Sobolev-type inequalities for a quadratic-plus-cubic potential on the line

(a) A particle on the line has H = −d²/dx² + V with V = |x|³/2 + 2x² (ħ²/2m = 1). E₀ is its lowest energy. Bound E₀ from below by integrals over the classically allowed region.
(b) As in (a), with V = 2|x|³ + 2x².
(c) As in (a), with V = 9|x|³ + 2x².

Bounds are rounded outwards (lower ones down, upper ones up), and integrals are rounded up. Gaps and percentages come from the rounded numbers as printed.

(a) The ground state has no node, so work among even states. By symmetry all formulas are written for x > 0.

On the line, a well −v binds with energy at most κ², where κ^(2p − 1) = Cₚ∫vᵖ, C₁ = 1/2, C₂ = 3/16 and C₃ = 5/36 (Keller's sharp form of Sobolev's inequality). V increases, so with μ = V(R) it is at least μ − v, where v = μ − V on |x| < R and 0 elsewhere.

With x = Rs, μ − V = a(1 − s³) + b(1 − s²), where a = R³/2 and b = 2R². With Iₚ = ∫vᵖ over (0, R), E₀ ≥ μ − (2CₚIₚ)^(2/(2p − 1)).

I₁ = R(3a/4 + 2b/3) = 3R⁴/8 + 4R³/3. At R = 0.7, with each term rounded up, that is at most 0.0901 + 0.4574 = 0.5475, so E₀ ≥ (1/2)·0.7³ + 2·0.7² − (0.5475)² > 0.8517.

I₂ = R(9a²/14 + 7ab/6 + 8b²/15) = 9R⁷/56 + 7R⁶/6 + 32R⁵/15. At R = 1.2, with each term rounded up, that is at most 0.576 + 3.484 + 5.309 = 9.369, so E₀ ≥ (1/2)·1.2³ + 2·1.2² − ((3/8)·9.369)^(2/3) > 1.4329.

I₃ = R(81a³/140 + 67a²b/42 + 59ab²/40 + 16b³/35) = 81R¹⁰/1120 + 67R⁹/84 + 59R⁸/20 + 128R⁷/35. At R = 1.4, with each term rounded up, that is at most 2.1 + 16.5 + 43.6 + 38.6 = 100.8, so E₀ ≥ (1/2)·1.4³ + 2·1.4² − ((5/18)·100.8)^(2/5) > 1.5000.

Upper bound. The mean energy of any trial state is at least E₀. The state ψ = e^(−a²x²/2) has ⟨xⁿ⁺²⟩/⟨xⁿ⟩ = (n + 1)/(2a²) and ⟨x⟩ = 1/(√π·a), and kinetic energy a²/2. So ⟨H⟩ = a²/2 + 1/(2√π·a³) + 1/a², which has a minimum near a = 1.28, and a = 19/15 gives E₀ ≤ 361/450 + 3375/(13718√π) + 225/361 < 1.5643.

So 1.5000 ≤ E₀ ≤ 1.5643, a gap of 4.1% of the zero-point energy. Numerically (uncertified) E₀ ≈ 1.56354. On the same scale the lower bounds 0.8517, 1.4329 and 1.5000 miss it by 46%, 8.4% and 4.1%, and the upper by 0.049%.

(b) With x = Rs, μ − V = a(1 − s³) + b(1 − s²), where a = 2R³ and b = 2R².

I₁ = R(3a/4 + 2b/3) = 3R⁴/2 + 4R³/3. At R = 0.7, with each term rounded up, that is at most 0.3602 + 0.4574 = 0.8176, so E₀ ≥ 2·0.7³ + 2·0.7² − (0.8176)² > 0.9975.

I₂ = R(9a²/14 + 7ab/6 + 8b²/15) = 18R⁷/7 + 14R⁶/3 + 32R⁵/15. At R = 1, with each term rounded up, that is at most 2.572 + 4.667 + 2.134 = 9.373, so E₀ ≥ 2 + 2 − ((3/8)·9.373)^(2/3) > 1.6882.

I₃ = R(81a³/140 + 67a²b/42 + 59ab²/40 + 16b³/35) = 162R¹⁰/35 + 268R⁹/21 + 59R⁸/5 + 128R⁷/35. At R = 1.2, with each term rounded up, that is at most 28.7 + 65.9 + 50.8 + 13.2 = 158.6, so E₀ ≥ 2·1.2³ + 2·1.2² − ((5/18)·158.6)^(2/5) > 1.7903.

Upper bound. The state ψ = e^(−a²x²/2) has ⟨xⁿ⁺²⟩/⟨xⁿ⟩ = (n + 1)/(2a²) and ⟨x⟩ = 1/(√π·a), and kinetic energy a²/2. So ⟨H⟩ = a²/2 + 2/(√π·a³) + 1/a², which has a minimum near a = 1.44, and a = 23/16 gives E₀ ≤ 529/512 + 8192/(12167√π) + 256/529 < 1.8971.

So 1.7903 ≤ E₀ ≤ 1.8971, a gap of 5.6% of the zero-point energy. Numerically (uncertified) E₀ ≈ 1.89398. On the same scale the lower bounds 0.9975, 1.6882 and 1.7903 miss it by 47%, 11% and 5.5%, and the upper by 0.16%.

(c) With x = Rs, μ − V = a(1 − s³) + b(1 − s²), where a = 9R³ and b = 2R².

I₁ = R(3a/4 + 2b/3) = 27R⁴/4 + 4R³/3. At R = 0.5, with each term rounded up, that is at most 0.4219 + 0.1667 = 0.5886, so E₀ ≥ 9·0.5³ + 2·0.5² − (0.5886)² > 1.278.

I₂ = R(9a²/14 + 7ab/6 + 8b²/15) = 729R⁷/14 + 21R⁶ + 32R⁵/15. At R = 0.8, with each term rounded up, that is at most 10.93 + 5.51 + 0.7 = 17.14, so E₀ ≥ 9·0.8³ + 2·0.8² − ((3/8)·17.14)^(2/3) > 2.431.

I₃ = R(81a³/140 + 67a²b/42 + 59ab²/40 + 16b³/35) = 59049R¹⁰/140 + 1809R⁹/7 + 531R⁸/10 + 128R⁷/35. At R = 1, with each term rounded up, that is at most 421.8 + 258.5 + 53.1 + 3.7 = 737.1, so E₀ ≥ 9 + 2 − ((5/18)·737.1)^(2/5) > 2.595.

Upper bound. The state ψ = e^(−a²x²/2) has ⟨xⁿ⁺²⟩/⟨xⁿ⟩ = (n + 1)/(2a²) and ⟨x⟩ = 1/(√π·a), and kinetic energy a²/2. So ⟨H⟩ = a²/2 + 9/(√π·a³) + 1/a², which has a minimum near a = 1.80, and a = 9/5 gives E₀ ≤ 81/50 + 125/(81√π) + 25/81 < 2.800.

So 2.595 ≤ E₀ ≤ 2.800, a gap of 7.3% of the zero-point energy. Numerically (uncertified) E₀ ≈ 2.7894. On the same scale the lower bounds 1.278, 2.431 and 2.595 miss it by 54%, 13% and 7.0%, and the upper by 0.38%.